Quenched free energy of a disordered Widom–Rowlinson chain

Two species share an infinite chain, one particle to a site, and unlike ones may not be neighbours. A step adds a site, with weight u or v for a particle of the first or second species, or w if it is empty. Steps are independently of type A with (u, v, w) = (4, 1, 1), B with (u, v, w) = (1, 1, 4) or C with (u, v, w) = (1, 4, 1), with probabilities 1/2, 1/4 and 1/4. Bound γ = lim ⟨ln Z⟩/N = −βf per step.

Bounds are rounded outwards (lower ones down, upper ones up), and the gaps between them come from the printed numbers.

The state is the last site: empty, first or second species. From the old state (row) to the new (column), the transfer matrices are A = [1 4 1; 1 4 0; 1 0 1], B = [4 1 1; 4 1 0; 4 0 1] and C = [1 1 4; 1 1 0; 1 0 4].

By Jensen, averaging Z itself bounds γ from above: (1/2)A + (1/4)B + (1/4)C = [7 10 7; 7 10 0; 7 0 7]/4 has the characteristic polynomial 32λ³ − 192λ² + 140λ + 245 and top eigenvalue 4.7343, so γ ≤ 1.5549. Multiplying each type's matrix by some c > 0 only adds ⟨ln c⟩ to γ, but can improve this annealed bound (Morita). Annealing shifts the types' frequencies to 0.489, 0.319 and 0.192, and c = (4, 3, 5) counters that. It gives [25 40 31; 25 40 0; 25 0 31]/4, with eigenvalue 18.3305, and subtracting (1/2) ln 4 + (1/4) ln 3 + (1/4) ln 5 leaves γ ≤ 1.5385. Such weights on runs of 2 and 3 steps give 1.5331 and 1.53219. From below, ln Z is convex in the entries' logarithms, so each entry may be replaced by its geometric mean: [1.41421 2 1.41421; 1.41421 2 0; 1.41421 0 1.41421] has eigenvalue 3.8108, and γ ≥ 1.3378.

End the product of matrices with the column e = (3, 2, 1), which doesn't change γ. A step M after the k steps W multiplies Z by a weighted mean of the ratios of WMe's components to We's, whatever came earlier. So the mean logarithms of the least and greatest ratio bound γ.
k = 0: Ae = (12, 11, 4): 4 to 11/2; Be = (15, 14, 13): 5 to 13; Ce = (9, 5, 7): 5/2 to 7. So (1/2) ln 4 + (1/4) ln 5 + (1/4) ln(5/2) ≤ γ ≤ (1/2) ln(11/2) + (1/4) ln 13 + (1/4) ln 7, or 1.324 ≤ γ ≤ 1.981.
k = 1: AAe = (60, 56, 16): 4 to 56/11; ABe = (84, 71, 28): 71/11 to 7; ACe = (36, 29, 16): 29/11 to 4; BAe = (63, 59, 52): 4 to 59/14; BBe = (87, 74, 73): 37/7 to 29/5; BCe = (48, 41, 43): 41/14 to 43/13; CAe = (39, 23, 28): 4 to 23/5; CBe = (81, 29, 67): 29/5 to 67/7; CCe = (42, 14, 37): 14/5 to 37/7. So 1.392 ≤ γ ≤ 1.624.
k = 2: AAAe = (300, 284, 76): 19/4 to 71/14; AABe = (396, 368, 112): 46/7 to 7; AACe = (168, 152, 52): 19/7 to 13/4; ABAe = (351, 299, 115): 115/28 to 299/71; ABBe = (456, 383, 160): 383/71 to 40/7; ABCe = (255, 212, 91): 212/71 to 13/4; ACAe = (159, 131, 67): 67/16 to 131/29; ACBe = (264, 197, 148): 197/29 to 37/4; ACCe = (135, 98, 79): 98/29 to 79/16; BAAe = (312, 296, 256): 64/13 to 296/59; BABe = (435, 407, 364): 407/59 to 7; BACe = (189, 173, 160): 173/59 to 40/13; BBAe = (363, 311, 304): 304/73 to 311/74; BBBe = (495, 422, 421): 165/29 to 421/73; BBCe = (276, 233, 235): 233/74 to 235/73; BCAe = (207, 179, 184): 184/43 to 179/41; BCBe = (420, 353, 391): 353/41 to 391/43; BCCe = (219, 182, 205): 182/41 to 205/43; CAAe = (180, 116, 124): 31/7 to 116/23; CABe = (267, 155, 196): 155/23 to 7; CACe = (129, 65, 100): 65/23 to 25/7; CBAe = (330, 122, 271): 271/67 to 122/29; CBBe = (453, 161, 379): 161/29 to 379/67; CBCe = (261, 89, 220): 89/29 to 220/67; CCAe = (174, 62, 151): 151/37 to 31/7; CCBe = (378, 110, 349): 55/7 to 349/37; CCCe = (204, 56, 190): 4 to 190/37. So 1.493 ≤ γ ≤ 1.585.

Gaps are relative to the plain annealed bound's excess over the last row's midpoint, 0.0229.
k | sequences | γ ≥ | γ ≤ | gap | time
2 | 27 | 1.493 | 1.585 | 402% | <0.01 s
3 | 81 | 1.515 | 1.551 | 157% | <0.01 s
4 | 243 | 1.525 | 1.540 | 66% | <0.01 s
5 | 729 | 1.5295 | 1.5350 | 24% | <0.01 s
6 | 2,187 | 1.5310 | 1.5332 | 9.6% | 0.01 s
7 | 6,561 | 1.53160 | 1.53246 | 3.8% | 0.03 s
8 | 19,683 | 1.53183 | 1.53217 | 1.5% | 0.1 s
10 | 177,147 | 1.531963 | 1.532015 | 0.23% | 1 s

The periodic chain ABCA = [164 240 135; 135 204 110; 60 80 51] grows at 1.5052 per step, below γ. Long pure stretches, with eigenvalues 5.0514, (5 + √41)/2 and 5.0514, give 1.6499, above γ.